Rabi model with a Stark term and a Kerr term: second level of a sector

A doublet (σz = ±1, σ₊ = σ₋† = |↑⟩⟨↓|) couples to an untruncated oscillator a. In units of a's quantum,
H = a†a + σz − 0.25σz a†a + 0.25a†²a² + 0.2(a + a†)(σ₊ + σ₋).
Enclose the second-lowest eigenvalue E among the states that H connects to |0,↓⟩ (no quanta).

Bounds are rounded outwards (lower ones down, upper ones up). Gaps and percentage errors come from the printed numbers.

aσ₊ annihilates |0,↓⟩, and a†σ₊ and a†σ₋ alternately generate |0,↓⟩, |1,↑⟩, |2,↓⟩, |3,↑⟩, |4,↓⟩, …. In this chain d(n) = ⟨n|H|n⟩ and β(n) = ⟨n−1|H|n⟩², counting sites from 0.
|2j,↓⟩: d(2j) = 2j − 1 + 0.25(2j) + 0.25(2j)(2j−1) = j² + 2j − 1, β(2j) = 0.04(2j).
|2j+1,↑⟩: d(2j+1) = (2j+1) + 1 − 0.25(2j+1) + 0.25(2j+1)(2j) = j² + 2j + 1.75, β(2j+1) = 0.04(2j+1).
Thus d = −1, 1.75, 2, 4.75, 7, 9.75, 14, 16.75, … and β = 0, 0.04, 0.08, 0.12, 0.16, 0.2, 0.24, 0.28, ….

For any weight q > 0, a link can lower the energy by at most qψ(n)² + (β/q)ψ(n−1)², by a completed square. So H ≥ diag R, with R(n) = d(n) − q(n) − β(n+1)/q(n+1) and q(0) = 0. For the tail, q(2j) = 0.16(2j) and q(2j+1) = 0.8(2j+1) give
R(2j) = j² + 2j − 1 − 0.16(2j) − 0.05 = j² + 1.68j − 1.05,
R(2j+1) = j² + 2j + 1.75 − 0.8(2j+1) − 0.25 = j² + 0.4j + 0.7.
Beyond site 4, R(n) ≥ R(5) = 5.5 ≥ x = 1.563, so there the pivots of H − x, eliminated inwards by p(n) = d(n) − x − β(n+1)/p(n+1), are at least q(n). From q(5) = 4, rounding down:
p(4): 5.437 − 0.2/4 → 5.387
p(3): 3.187 − 0.16/5.387 → 3.157
p(2): 0.437 − 0.12/3.157 → 0.398
p(1): 0.187 − 0.08/0.398 → −0.015
p(0): −2.563 + 0.04/0.015 → 0.103
With one negative pivot, Sylvester's law of inertia allows at most one level below x, so E ≥ 1.563.

Cutting the chain after site 4 can only raise each level (Ritz). At x = 1.565, rounding up:
p(4): 5.435 → 5.435
p(3): 3.185 − 0.16/5.435 → 3.156
p(2): 0.435 − 0.12/3.156 → 0.397
p(1): 0.185 − 0.08/0.397 → −0.016
p(0): −2.565 + 0.04/0.016 → −0.065
Two are negative, so E < 1.565.

Likewise, with more digits and enough sites to converge, for levels 1 to 3:
level | uncoupled | lower | upper
1 | −1 | −1.0147 | −1.0146
2 | 1.75 | 1.5643 | 1.5644
3 | 2 | 2.1563 | 2.1564
Levels 2 and 3 stay at least 0.591 apart.

Levels 1 to 3 have the mean spacing D ≈ 1.59. Each row is a separate certificate, whose pivots keep more digits than the worked ones.
last site kept | lower (pivots) | upper (chain cut there) | gap/D | time
1 | 1.51 | 1.77 | 0.16 | 3 ms
2 | 1.560 | 1.577 | 0.011 | 4 ms
3 | 1.5634 | 1.5646 | 7.5e-4 | 4 ms
4 | 1.5643859 | 1.5643871 | 7.5e-7 | 3 ms
5 | 1.564386542 | 1.564386560 | 1.1e-8 | 3 ms

The uncertified eigenvector's largest weights are 66% on |1,↑⟩ and 33% on |2,↓⟩, with ⟨a†a⟩ ≈ 1.34 and ⟨σz⟩ ≈ 0.325. Second-order perturbation theory about site 1 gives 1.75 + 0.04/2.75 − 0.08/0.25 ≈ 1.445, which is too low by 7.5% of D.